The one-dimensional exponential model of [H–Li–H]⁺

Four electrons on a continuous line repel by w(r) = exp(−r/3), in atomic units. Fixed nuclei of charges 1, 3 and 1 at x = −2.75, 1.25 and 2.75 attract each with v(x) = −exp(−|x + 2.75|/3) − 3 exp(−|x − 1.25|/3) − exp(−|x − 2.75|/3). E is the lowest singlet, and E′ the lowest triplet. Nuclear repulsion is not included.

Bounds, including those on v, orbital energies and Onsager's cost, are rounded outwards (lower ones down, upper ones up). Gaps and the percentage recovered come from the printed numbers.

Cutting the line at ±12 with Neumann conditions can only lower E, and v ≥ −0.137 outside. With one, two, three or four electrons out there, their repulsion dropped and the rest bounded as below, the energy is at least −6.871 − 0.137 = −7.008, −5.586 − 2 × 0.137 = −5.860, −3.168 − 3 × 0.137 = −3.579 or −4 × 0.137 = −0.548. So a lower bound for |x| < 12 holds on the whole line, up to −7.008.

At the nuclei, v(−2.75) = −1 − 3 exp(−4/3) − exp(−11/6) = −1.951, v(1.25) = −exp(−4/3) − 3 − exp(−0.5) = −3.870 and v(2.75) = −exp(−11/6) − 3 exp(−0.5) − 1 = −2.979. Inside the cuts, orbitals 1 to 6 have energies of at least −3.168, −2.362, −1.894, −1.521, −1.173, −0.858. Dropping w gives E ≥ −2 × 3.168 − 2 × 2.362 = −11.060.

Onsager: w is positive definite, so the four electrons with countercharges 0.8, 1.7 and 1 at −2.75, 1.25 and 2.75 have energy ≥ 0, self-terms included. In place of their repulsion, v becomes −0.2 exp(−|x + 2.75|/3) − 1.3 exp(−|x − 1.25|/3), at a cost of ½(4 + 0.8² + 1.7² + 1²)w(0) + 1.7w(1.5) + 1.36w(4) + 0.8w(5.5) ≤ 5.783. The new levels inside the cuts give E ≥ −2 × 0.952 − 2 × 0.541 − 5.783 = −8.769, recovering 68% of w's effect (about 3.35).

A preliminary trial state gives E ≤ −7.71. Bazley's inequality w ≥ P[P(w + c)⁻¹P]⁻¹P − c holds for any projection P and shift c > 0. If P keeps the orbital products with energy under the cutoff −7.71 + 6c, all others stay at or above −7.71, and a finite matrix gives the bound. Projected singly, the pairs in the orbitals (1,1,2,2), even or odd under exchange, would trade means for harmonic means:
pair | number | ⟨w⟩ | 1/⟨1/(w + 0.1)⟩ − 0.1
(1,1) even | 1 | 0.765 | 0.733
(1,2) odd | 3 | 0.630 − 0.082 ≈ 0.548 | 0.513
(1,2) even | 1 | 0.630 + 0.082 ≈ 0.712 | 0.665
(2,2) even | 1 | 0.594 | 0.506
First order is about −11.060 + 0.765 + 3 × 0.548 + 0.712 + 0.594 ≈ −7.345. The cutoff −7.11 keeps 148 singlets and gives −7.719. The best trial state's main configurations in the first eight orbitals have these uncertified weights.
orbitals | energy | in that matrix's lowest state | in the best trial state
(1,1,2,2) | −2 × 3.168 − 2 × 2.362 = −11.060 | 0.3801 | 0.3793
(1,1,2,4) | −2 × 3.168 − 2.362 − 1.521 = −10.219 | 0.3167 | 0.3164
(1,1,2,3) | −2 × 3.168 − 2.362 − 1.894 = −10.592 | 0.1727 | 0.1727
(1,1,3,3) | −2 × 3.168 − 2 × 1.894 = −10.124 | 0.0359 | 0.0357
(1,2,2,3) | −3.168 − 2 × 2.362 − 1.894 = −9.786 | 0.0229 | 0.0234
(1,1,4,4) | −2 × 3.168 − 2 × 1.521 = −9.378 | 0.0166 | 0.0167
(1,1,2,6) | −2 × 3.168 − 2.362 − 0.858 = −9.556 | 0.0128 | 0.0125
all others | – | 0.0423 | 0.0433

Rayleigh–Ritz with walls at ±12 gives upper bounds, and gaps are relative to w's effect, 3.35.
c | cutoff | Neumann states | lower | upper | gap | time
0.1 | −7.11 | 148 | −7.7183 | −7.7121 | 0.19% | 0.17 s
0.3 | −5.91 | 432 | −7.7152 | −7.7125 | 0.081% | 0.22 s
0.5 | −4.71 | 1051 | −7.7142 | −7.7126 | 0.048% | 1.1 s
So −7.7142 ≤ E ≤ −7.7126. The trial state has ⟨Σw⟩ ≈ 2.81 and largest natural occupations 1.993, 1.745, 0.251, 0.010, with 0.917, 1.886 and 1.197 electrons nearest to x = −2.75, 1.25 and 2.75.

The same method encloses the other state.
state | bound without w (inside the cuts) | main orbitals and weight | lower | upper | minus E
lowest triplet | −10.592 | (1,1,2,3), 54% | −7.6443 | −7.6427 | [0.0683, 0.0715]

Moving the three nuclei gives:
spacings | nuclear repulsion | that plus E | E′ − E
3, 0.5 | 3w(0.5) + 3w(3) + w(3.5) = 3.9545 | [−4.5064, −4.5032] | [0.1806, 0.1870]
3.5, 1 | 3w(1) + 3w(3.5) + w(4.5) = 3.3069 | [−4.7829, −4.7799] | [0.1187, 0.1246]
4, 1.5 | 3w(1.5) + 3w(4) + w(5.5) = 2.77026 | [−4.9440, −4.9423] | [0.0683, 0.0715]
4.5, 2 | 3w(2) + 3w(4.5) + w(6.5) = 2.3242 | [−5.0398, −5.0372] | [0.0318, 0.0371]
5.5, 3 | 3w(3) + 3w(5.5) + w(8.5) = 1.6421 | [−5.1311, −5.1272] | [0.0012, 0.0091]
The total falls at each step outwards.